Bazley's matrices for the lowest S state of two particles of masses 2 and 1 around a charge 3

In the continuum, with a fixed nucleus, in units of 1/3 bohr and 9 hartree,
H = p₁²/4 + p₂²/2 − 1/r₁ − 1/r₂ + 1/(3r₁₂).
Bound E, the bottom of the spectrum with L = 0 and even parity.

Final and intermediate bounds are rounded outwards (lower ones down, upper ones up), with their coefficients rounded in the safe direction. Gaps come from the printed bounds.

1. No repulsion. The lowest S levels Eₖ are −3/2 (1s1s), −9/8 (1s2s), −19/18 (1s3s) and −33/32 (1s4s), with the continuum at −1, so E ≥ −1.5. The radial functions, before normalizing, are
1s of particle 1: e^(−2r); 1s of particle 2: e^(−r); 2s of particle 2: (2 − r)e^(−r/2); 3s of particle 2: (27 − 18r + 2r²)e^(−r/3).

2. The matrix B of r₁₂. With x < y the two radii, r₁₂'s Legendre series contains (x²/(3y) + y)P₀. Call the radial integrals Dₖ. For example, particle 1's 1s cloud, spherically averaged, lies at a mean distance r + 1/(4r) − (1/(4r) + 1/4)e^(−4r) from a point at radius r.
B₁₁ = D₀ = 185/108
B₁₂ = D₀ ≈ −0.518977
B₂₂ = D₀ = 6.05816
B₁₃ = D₀ ≈ −0.223351
B₂₃ = D₀ ≈ −1.83543
B₃₃ = D₀ ≈ 13.5265

3. Projecting the repulsion. On any span of these states, 1/(3r₁₂) ≥ B⁻¹/3 by Cauchy–Schwarz, while states outside it keep at least the next bare level. With 1s1s alone, B₁₁ ≤ 1.7130 gives E ≥ min(−3/2 + 1/(3·1.7130), −9/8) ≥ −1.3055.
For more states, let M = 3B + diag(1/(Eₖ − e)). By Sylvester's law of inertia, the projected operator has as many levels below e as there are Eₖ < e, less the number of M's negative pivots. Each M below comes from the rounded B, and its pivots have the same signs with the exact B.
With 1s2s added, at e = −1.3016, above one bare level, M ≈ [0.09857, −1.556931; −1.556931, 23.83699] has pivots 0.099, −0.76. So E ≥ −1.3016.
With 1s3s added, at e = −1.3006, above one bare level, M ≈ [0.12384, −1.556931, −0.670053; −1.556931, 23.86924, −5.50629; −0.670053, −5.50629, 44.6604] has pivots 0.12, 4.30, −4.14. So E ≥ −1.3006.
Likewise, at e = −1.0665, above two bare levels, M ≈ [2.83208, −1.556931, −0.670053; −1.556931, 1.08046, −5.50629; −0.670053, −5.50629, 131.9501] has pivots 2.83, 0.22, −21.9, so the second S level is at least −1.0665.

4. A trial state. Couple the orbitals e^(−5r) (s) and e^(−2r) (s), which have ⟨p²⟩ = 25 and 4, and ⟨1/r⟩ = 5 and 2.
The first has the potential 1/r − (1/r + 5)e^(−10r), which over the second's radial density 32r²e^(−4r) gives F⁰ ≈ 2 − 0.163265 − 0.116618 = 1.720117.
Multiplying the exponents by t gives ⟨H⟩ ≤ 8.25t² − 6.426627t, whose minimum at t ≈ 0.3895 proves E ≤ −1.2515.

Result: −1.3006 ≤ E ≤ −1.2515. Relative to the trial energy's rise above step 1, 0.2485, the gaps are 21.7% (one state), 20.2% (two states) and 19.8% (three states). A large basis gives −1.2566 (uncertified), 0.044 above the lower bound and 0.0051 below the upper. Removing the outer particle within this sector takes between 2.26 and 2.71 hartrees.